BH₃⁷⁺ as an irregular planar cluster: a lower bound from the local energy, built term by term

An electron moves around these fixed nuclei, with positions (x, y, z) in bohr:
  1: charge 5 at (−0.02, 0, 0)
  2: charge 1 at (0.5, −0.21, 0)
  3: charge 1 at (0.57, 0.3, 0)
  4: charge 1 at (0.9, −0.05, 0)
E is the ground-state energy. In atomic units, without the constant repulsion between the nuclei, H = −∇²/2 + V, where V is the sum over the nuclei of −(charge)/(distance from the nucleus). Write Δ for ∇².
A variational calculation with many Gaussians gives E ≈ −16.986 (computed). The task is to prove a lower bound without a basis set.

Terms that are alike share a coefficient, and are written as sums:
  Σ is over all the nuclei
  Σ_A is over nucleus 1
  Σ_B is over nucleus 2
  Σ_C is over nucleus 3
  Σ_D is over nucleus 4
  Σ_K is over the pair (2, 4), 0.43 apart
  Σ_L is over the pair (2, 3), 0.51 apart
  Σ_M is over the pair (3, 4), 0.48 apart
  Σ_N is over the pair (1, 2), 0.56 apart
  Σ_O is over the pair (1, 3), 0.66 apart
  Σ_U is over the triple (1, 2, 3)
Inside a sum, a, b and d are the electron's distances from the first, second and third nucleus. So |∇a| = 1 and Δa = 2/a, and c = ∇a·∇b is the cosine of the angle between the directions to the two nuclei. Also r² = x² + y² + z².

The local energy of φ = exp(−S) is
  W = Hφ/φ = V + ΔS/2 − |∇S|²/2.
For any state ψ, integration by parts gives ⟨ψ|H − W|ψ⟩ = ∫|∇ψ − ψ∇φ/φ|²/2 ≥ 0, so E ≥ inf W (Barta's inequality). Here S must be finite inside the region. It may have cusps, but no kink across a surface, which would add a delta function to W. W is concave in the coefficients of S, so optimizing them is a convex problem with one constraint for each configuration, and only a few constraints are active. Adding a multiple of f to S changes W at the rate Δf/2 − ∇S·∇f. It can raise the best bound by at most its coefficient times the sum of these rates, weighted by the active constraints' Lagrange multipliers. Limits are for ε → 0⁺. Where W diverges, the constraint is that its leading coefficient is not negative, and the rates are those of that coefficient. The rates use the printed coefficients. Multipliers and optimized values are only computed. The multipliers add up to 1, apart from those where W diverges, and negligible ones are left out. “Proved” means that W ≥ the bound was verified for all configurations by interval arithmetic on boxes, with 1/r as a coordinate far away, and with each pole bounded through its coefficient. Proved bounds are rounded down, and the gaps and their percentages come from the bounds and E as printed.

Start with S = α Σ_A(a) + β Σ_B(a) + γ Σ_C(a) + δ Σ_D(a), a product of orbitals on all the nuclei. W's poles at the nuclei must not be negative, so α ≥ 5, β ≥ 1, γ ≥ 1 and δ ≥ 1. But far away all the ∇a are parallel, so |∇S|² tends to at least 64, and the best bound is only −32. S needs each cusp only near its own nucleus.

Each new term comes from a scan of simple ones, with additive constants sized from the variational calculation. Every candidate in turn is added, with all the coefficients roughly optimized, and one is picked by how close its bound comes to the computed E, with a penalty for a long formula. The other candidates shown are sampled afterwards, favouring those that gain, but leaving out any that beat it or nearly tie. Pairs of the candidates shown are tried too, though some may be skipped. A pair is kept only if it looks clearly better than those tried that include the term picked and have no tiny coefficient. The search also tries dropping a term that it added earlier, or changing any additive constant in it. These tries are reported only when they are adopted.

Round 1. About 410 candidates are tried for a term ηf, including these:
  f = Σ_C(ln(1 + a)), Δf = Σ_C(2/(a(1 + a)) − 1/(1 + a)²).
  f = ln(Σ(exp(−6a))), for which, with m for the sum, ∇m = Σ((−6 exp(−6a))∇a), Δm = Σ((36 − 12/a) exp(−6a)) and Δf = Δm/m − |∇m|²/m².
  f = Σ_N(1/(a² + b²)), Δf = Σ_N(−12/(a² + b²)² + 8a²/(a² + b²)³ + 8b²/(a² + b²)³ + 16abc/(a² + b²)³).
  f = (x³ − 3xy²)/(0.02 + r²)², Δf = −36x³/(0.02 + r²)³ + 108xy²/(0.02 + r²)³ + 24r²x³/(0.02 + r²)⁴ − 72r²xy²/(0.02 + r²)⁴.
  f = ln(10 Σ_A(exp(−2.5a)) + Σ_B(exp(−2.5a)) + Σ_C(exp(−2.5a)) + Σ_D(exp(−2.5a))).
  f = Σ_K(a/(a + b)), Δf = Σ_K(2/(a(a + b)) − 2(2 + c)/(a + b)² − 2a/(b(a + b)²) + 4a(1 + c)/(a + b)³).
With all the coefficients optimized again:
  f | best η | bound
  Σ_C(ln(1 + a)) | 3.2 | −25.99
  ln(Σ(exp(−6a))) | −0.21 | −17.69
  Σ_N(1/(a² + b²)) | no gain (meaning under about 1% of what is left to gain)
  (x³ − 3xy²)/(0.02 + r²)² | no gain
  ln(10 Σ_A(exp(−2.5a)) + Σ_B(exp(−2.5a)) + Σ_C(exp(−2.5a)) + Σ_D(exp(−2.5a))) | −1.5 | −17.25
  Σ_K(a/(a + b)) | no gain
Keep ln(10 Σ_A(exp(−2.5a)) + Σ_B(exp(−2.5a)) + Σ_C(exp(−2.5a)) + Σ_D(exp(−2.5a))), so that S = α Σ_A(a) + β Σ_B(a) + γ Σ_C(a) + δ Σ_D(a) + η ln(10 Σ_A(exp(−2.5a)) + Σ_B(exp(−2.5a)) + Σ_C(exp(−2.5a)) + Σ_D(exp(−2.5a))).
With η = −1.54, δ = 0, γ = 0.05, β = 0.08 and α = 1.41, E ≥ −17.27 is proved, which leaves a gap of 0.28 to the computed E.
At the optimum, the active constraints are:
  (1) (0.1, 0.01, 0.25), 0.28 from nucleus 1: multiplier 0.72
  (2) (−0.13, 0.02, 0), 0.11 from nucleus 1: multiplier 0.26
  (3) (0.54, −0.23, 0), 0.045 from nucleus 2: multiplier 0.02

Round 2. About 400 candidates are tried for a term ζf, including these:
  f = Σ_B(1/(0.2 + a²)), Δf = Σ_B(8a²/(0.2 + a²)³ − 6/(0.2 + a²)²).
  f = Σ_L(ab/(0.3 + a + b)), Δf = Σ_L(2a/(b(0.3 + a + b)) + 2b/(a(0.3 + a + b)) + 2c/(0.3 + a + b) − 2a(2 + c)/(0.3 + a + b)² − 2b(2 + c)/(0.3 + a + b)² + 4ab(1 + c)/(0.3 + a + b)³).
  f = Σ_K(ln(a + b)), Δf = Σ_K(2/(a(a + b)) + 2/(b(a + b)) − 2(1 + c)/(a + b)²).
  f = Σ_U(ln(a + b + d)).
  f = Σ_K(ln(0.2 + (a − b)²)), Δf = Σ_K(4(a − b)/(a(0.2 + (a − b)²)) − 4(a − b)/(b(0.2 + (a − b)²)) + 4(1 − c)/(0.2 + (a − b)²) + 8(a − b)²(c − 1)/(0.2 + (a − b)²)²).
  f = Σ_N(ln(a + b)), Δf = Σ_N(2/(a(a + b)) + 2/(b(a + b)) − 2(1 + c)/(a + b)²).
  f = ln(1.5 Σ_A(exp(−5a)) + Σ_B(exp(−5a)) + Σ_C(exp(−5a)) + Σ_D(exp(−5a))).
The rates are left out, because not all their weighted sums are reliable.
With all the coefficients optimized again:
  f | best ζ | bound
  Σ_B(1/(0.2 + a²)) | 0.011 | −17.226
  Σ_L(ab/(0.3 + a + b)) | −0.32 | −17.247
  Σ_K(ln(a + b)) | no gain
  Σ_U(ln(a + b + d)) | −0.12 | −17.135
  Σ_K(ln(0.2 + (a − b)²)) | 0.066 | −17.242
  Σ_N(ln(a + b)) | −0.068 | −17.127
  ln(1.5 Σ_A(exp(−5a)) + Σ_B(exp(−5a)) + Σ_C(exp(−5a)) + Σ_D(exp(−5a))) | 0.041 | −17.226
Keep Σ_N(ln(a + b)), so that S = α Σ_A(a) + β Σ_B(a) + γ Σ_C(a) + δ Σ_D(a) + η ln(10 Σ_A(exp(−2.5a)) + Σ_B(exp(−2.5a)) + Σ_C(exp(−2.5a)) + Σ_D(exp(−2.5a))) + ζ Σ_N(ln(a + b)).
With ζ = −0.07, η = −1.53, δ = −0.03, γ = 0.07, β = 0.19 and α = 1.495, E ≥ −17.131 is proved, which leaves a gap of 0.15.
At the optimum, the active constraints are:
  (1) (0.08, 0.11, 0.33), 0.36 from nucleus 1: multiplier 0.76
  (2) (0.11, −0.11, 0), 0.17 from nucleus 1: multiplier 0.11
  (3) (−0.11, −0.01, 0), 0.091 from nucleus 1: multiplier 0.09
  (4) (−0.04, −0.03, 0), 0.036 from nucleus 1: multiplier 0.04
  (5) (0.5 + ε, −0.21, 0), on nucleus 2: εW → β − 0.613η + 1.78ζ − 1 (to three digits), multiplier 0.33

Round 3. About 400 candidates are tried for a term κf, including these:
  f = ln(Σ_A(exp(−2.5a)) + Σ_B(exp(−2.5a)) + Σ_C(exp(−2.5a)) + 0.03 Σ_D(exp(−2.5a))).
  f = ln(Σ_A(exp(−4a)) + 0.03 Σ_B(exp(−4a)) + Σ_C(exp(−4a)) + Σ_D(exp(−4a))).
  f = Σ_O(ln(a + b)), Δf = Σ_O(2/(a(a + b)) + 2/(b(a + b)) − 2(1 + c)/(a + b)²).
  f = Σ_C(1/(0.2 + a²)), Δf = Σ_C(8a²/(0.2 + a²)³ − 6/(0.2 + a²)²).
  f = ln(Σ_A(exp(−2.5a)) + Σ_B(exp(−2.5a)) + Σ_C(exp(−2.5a)) + 0.1 Σ_D(exp(−2.5a))).
  f = Σ_N(ln(0.2 + ab)), Δf = Σ_N(2a/(b(0.2 + ab)) + 2b/(a(0.2 + ab)) + 2c/(0.2 + ab) − a²/(0.2 + ab)² − b²/(0.2 + ab)² − 2abc/(0.2 + ab)²).
  f = Σ_D(a²/(1 + a)), Δf = Σ_D(6/(1 + a) − 6a/(1 + a)² + 2a²/(1 + a)³).
With all the coefficients optimized again:
  f | rates at (1), (2), (3), (4), (5) | weighted sum | best κ | bound
  ln(Σ_A(exp(−2.5a)) + Σ_B(exp(−2.5a)) + Σ_C(exp(−2.5a)) + 0.03 Σ_D(exp(−2.5a))) | 4.4, −4.7, −7.0, −37, −1.6 | 0.19 | no gain
  ln(Σ_A(exp(−4a)) + 0.03 Σ_B(exp(−4a)) + Σ_C(exp(−4a)) + Σ_D(exp(−4a))) | 8.8, −3.0, −19, −81, −0.27 | 1.3 | 0.022 | −17.117
  Σ_O(ln(a + b)) | −3.2, 2.8, −0.41, 23, 0 | −1.2 | −0.051 | −17.094
  Σ_C(1/(0.2 + a²)) | 3.7, −2.3, 13, 14, 0 | 4.3 | 0.015 | −17.080
  ln(Σ_A(exp(−2.5a)) + Σ_B(exp(−2.5a)) + Σ_C(exp(−2.5a)) + 0.1 Σ_D(exp(−2.5a))) | 4.4, −4.7, −6.9, −37, −1.6 | 0.20 | no gain
  Σ_N(ln(0.2 + ab)) | −5.1, 2.3, 13, 56, 2.8 | 0.71 | 0.0091 | −17.120
  Σ_D(a²/(1 + a)) | 0.087, 3.1, −3.1, −1.3, 0 | 0.076 | 0.27 | −17.111
Keep Σ_C(1/(0.2 + a²)), so that S = α Σ_A(a) + β Σ_B(a) + γ Σ_C(a) + δ Σ_D(a) + η ln(10 Σ_A(exp(−2.5a)) + Σ_B(exp(−2.5a)) + Σ_C(exp(−2.5a)) + Σ_D(exp(−2.5a))) + ζ Σ_N(ln(a + b)) + κ Σ_C(1/(0.2 + a²)).
With κ = 0.015, ζ = −0.07, η = −1.5, δ = −0.07, γ = 0.134, β = 0.212 and α = 1.567, E ≥ −17.084 is proved, which leaves a gap of 0.098.
At the optimum, the active constraints are:
  (1) (−0.193, −0.029, 0), 0.18 from nucleus 1: multiplier 0.346
  (2) (0.15, 0.06, 0.36), 0.40 from nucleus 1: multiplier 0.34
  (3) (0.19, −0.05, 0), 0.22 from nucleus 1: multiplier 0.17
  (4) (0.24, 0.13, 0.18), 0.34 from nucleus 1: multiplier 0.14
  (5) (0.55, −0.23, 0), 0.054 from nucleus 2: multiplier 0.004
  (6) (ε − 0.02, 0, 0), on nucleus 1: εW → α − 2.37η + 1.78ζ − 5 (to three digits), multiplier 0.91

Round 4. About 400 candidates are tried for a term νf, including these:
  f = ln(Σ(exp(−4a))), for which, with m for the sum, ∇m = Σ((−4 exp(−4a))∇a), Δm = Σ((16 − 8/a) exp(−4a)) and Δf = Δm/m − |∇m|²/m².
  f = ln(2 Σ_A(exp(−5a)) + Σ_B(exp(−5a)) + Σ_C(exp(−5a)) + Σ_D(exp(−5a))).
  f = Σ_C(1/(0.05 + a²)), Δf = Σ_C(8a²/(0.05 + a²)³ − 6/(0.05 + a²)²).
  f = Σ_O(ab/(1 + a + b)), Δf = Σ_O(2a/(b(1 + a + b)) + 2b/(a(1 + a + b)) + 2c/(1 + a + b) − 2a(2 + c)/(1 + a + b)² − 2b(2 + c)/(1 + a + b)² + 4ab(1 + c)/(1 + a + b)³).
  f = ln(Σ_A(exp(−10a)) + Σ_B(exp(−10a)) + Σ_C(exp(−10a)) + 10 Σ_D(exp(−10a))).
  f = Σ_L(1/(a + b)), Δf = Σ_L(−2/(a(a + b)²) − 2/(b(a + b)²) + 4(1 + c)/(a + b)³).
  f = Σ_M((a − b)²), Δf = Σ_M(12 − 4a/b − 4b/a − 4c).
With all the coefficients optimized again:
  f | rates at (1), (2), (3), (4), (5), (6) | weighted sum | best ν | bound
  ln(Σ(exp(−4a))) | 1.8, 8.1, −5.0, 0.63, −35, −3.3 | −0.53 | −0.0074 | −17.078
  ln(2 Σ_A(exp(−5a)) + Σ_B(exp(−5a)) + Σ_C(exp(−5a)) + Σ_D(exp(−5a))) | −0.410, 12.7, −0.380, 6.59, −46.8, −4.75 | 0.52 | 0.039 | −17.060
  Σ_C(1/(0.05 + a²)) | 17, 13, −20, −32, 24, 0 | 2.5 | no gain
  Σ_O(ab/(1 + a + b)) | −0.022, −0.68, 0.057, −0.021, −0.65, 0.40 | 0.13 | 0.13 | −17.072
  ln(Σ_A(exp(−10a)) + Σ_B(exp(−10a)) + Σ_C(exp(−10a)) + 10 Σ_D(exp(−10a))) | −2.9, 34, 19, 28, −85, −9.9 | 8.4 | 0.0038 | −17.064
  Σ_L(1/(a + b)) | 4.12, 2.22, −10.9, −3.68, −27.1, 0 | −0.30 | no gain
  Σ_M((a − b)²) | −0.016, 0.45, 1.0, −0.32, −0.43, 0 | 0.27 | 0.037 | −17.073
Keep ln(2 Σ_A(exp(−5a)) + Σ_B(exp(−5a)) + Σ_C(exp(−5a)) + Σ_D(exp(−5a))), so that S = α Σ_A(a) + β Σ_B(a) + γ Σ_C(a) + δ Σ_D(a) + η ln(10 Σ_A(exp(−2.5a)) + Σ_B(exp(−2.5a)) + Σ_C(exp(−2.5a)) + Σ_D(exp(−2.5a))) + ζ Σ_N(ln(a + b)) + κ Σ_C(1/(0.2 + a²)) + ν ln(2 Σ_A(exp(−5a)) + Σ_B(exp(−5a)) + Σ_C(exp(−5a)) + Σ_D(exp(−5a))).
With ν = 0.04, κ = 0.013, ζ = −0.07, η = −1.75, δ = −0.074, γ = 0.112, β = 0.205 and α = 1.163, E ≥ −17.063 is proved, which leaves a gap of 0.077.
At the optimum, the active constraints are:
  (1) (0.07, 0.04, 0.36), 0.37 from nucleus 1: multiplier 0.421
  (2) (−0.176, −0.036, 0), 0.16 from nucleus 1: multiplier 0.24
  (3) (0.31, 0.2, 0.19), 0.34 from nucleus 3: multiplier 0.17
  (4) (0.05, −0.07, 0), 0.099 from nucleus 1: multiplier 0.16
  (5) (−0.01, −0.04, 0), 0.041 from nucleus 1: multiplier 0.009
  (6) (0.5 + ε, −0.21, 0), on nucleus 2: εW → β − 0.613η + 1.78ζ − 3.81ν − 1 (to three digits), multiplier 0.15

Round 5. About 370 candidates are tried for a term τf, including these:
  f = Σ_O(a/(1 + b)), Δf = Σ_O(2/(a(1 + b)) − 2a/(b(1 + b)²) − 2c/(1 + b)² + 2a/(1 + b)³).
  f = Σ_N(1/(a + b)), Δf = Σ_N(−2/(a(a + b)²) − 2/(b(a + b)²) + 4(1 + c)/(a + b)³).
  f = Σ_M(ab/(a + b)), Δf = Σ_M(2a/(b(a + b)) + 2b/(a(a + b)) + 2c/(a + b) − 2a(2 + c)/(a + b)² − 2b(2 + c)/(a + b)² + 4ab(1 + c)/(a + b)³).
  f = Σ_B(√(0.02 + a²)), Δf = Σ_B(3/√(0.02 + a²) − a²/((0.02 + a²)√(0.02 + a²))).
With all the coefficients optimized again:
  f | rates at (1), (2), (3), (4), (5), (6) | weighted sum | best τ | bound
  Σ_O(a/(1 + b)) | −1.4, 0.41, −2.1, 3.3, 11, 0 | −0.22 | −0.094 | −17.050
  Σ_N(1/(a + b)) | 6.4, 9.3, 5.3, −34, −66, −3.2 | −0.69 | −0.029 | −17.048
  Σ_M(ab/(a + b)) | −0.241, −2.13, 2.06, 1.39, 0.259, 0 | −0.038 | −0.061 | −17.060
  Σ_B(√(0.02 + a²)) | −0.93, −3.3, 0.36, 6.0, 4.2, 0 | −0.12 | −0.035 | −17.058
Keep Σ_N(1/(a + b)), so that S = α Σ_A(a) + β Σ_B(a) + γ Σ_C(a) + δ Σ_D(a) + η ln(10 Σ_A(exp(−2.5a)) + Σ_B(exp(−2.5a)) + Σ_C(exp(−2.5a)) + Σ_D(exp(−2.5a))) + ζ Σ_N(ln(a + b)) + κ Σ_C(1/(0.2 + a²)) + ν ln(2 Σ_A(exp(−5a)) + Σ_B(exp(−5a)) + Σ_C(exp(−5a)) + Σ_D(exp(−5a))) + τ Σ_N(1/(a + b)).
With τ = −0.03, ν = 0.043, κ = 0.012, ζ = −0.15, η = −1.78, δ = −0.06, γ = 0.097, β = 0.248 and α = 1.162, E ≥ −17.051 is proved, which leaves a gap of 0.065.

Round 6. About 370 candidates are tried for a term ξf, including these:
  f = Σ_U(ln(a² + b² + d²)).
  f = Σ_O(ab/(1 + a + b)).
  f = Σ_O(a/(a + b)), Δf = Σ_O(2/(a(a + b)) − 2(2 + c)/(a + b)² − 2a/(b(a + b)²) + 4a(1 + c)/(a + b)³).
  f = Σ_O(a/(1 + b)).
With all the coefficients optimized again:
  f | best ξ | bound
  Σ_U(ln(a² + b² + d²)) | no gain
  Σ_O(ab/(1 + a + b)) | 0.11 | −17.032
  Σ_O(a/(a + b)) | −0.031 | −17.037
  Σ_O(a/(1 + b)) | −0.081 | −17.036
Keep Σ_O(ab/(1 + a + b)), so that S = α Σ_A(a) + β Σ_B(a) + γ Σ_C(a) + δ Σ_D(a) + η ln(10 Σ_A(exp(−2.5a)) + Σ_B(exp(−2.5a)) + Σ_C(exp(−2.5a)) + Σ_D(exp(−2.5a))) + ζ Σ_N(ln(a + b)) + κ Σ_C(1/(0.2 + a²)) + ν ln(2 Σ_A(exp(−5a)) + Σ_B(exp(−5a)) + Σ_C(exp(−5a)) + Σ_D(exp(−5a))) + τ Σ_N(1/(a + b)) + ξ Σ_O(ab/(1 + a + b)).
With ξ = 0.1, τ = −0.03, ν = 0.05, κ = 0.013, ζ = −0.15, η = −1.78, δ = −0.09, γ = 0.1045, β = 0.276 and α = 1.1516, E ≥ −17.034 is proved, which leaves a gap of 0.048.

In all, S = 1.1516 Σ_A(a) + 0.276 Σ_B(a) + 0.1045 Σ_C(a) − 0.09 Σ_D(a) − 1.78 ln(10 Σ_A(exp(−2.5a)) + Σ_B(exp(−2.5a)) + Σ_C(exp(−2.5a)) + Σ_D(exp(−2.5a))) − 0.15 Σ_N(ln(a + b)) + 0.013 Σ_C(1/(0.2 + a²)) + 0.05 ln(2 Σ_A(exp(−5a)) + Σ_B(exp(−5a)) + Σ_C(exp(−5a)) + Σ_D(exp(−5a))) − 0.03 Σ_N(1/(a + b)) + 0.1 Σ_O(ab/(1 + a + b))
gives E ≥ −17.034. The gap is 0.28% of the binding energy, −E.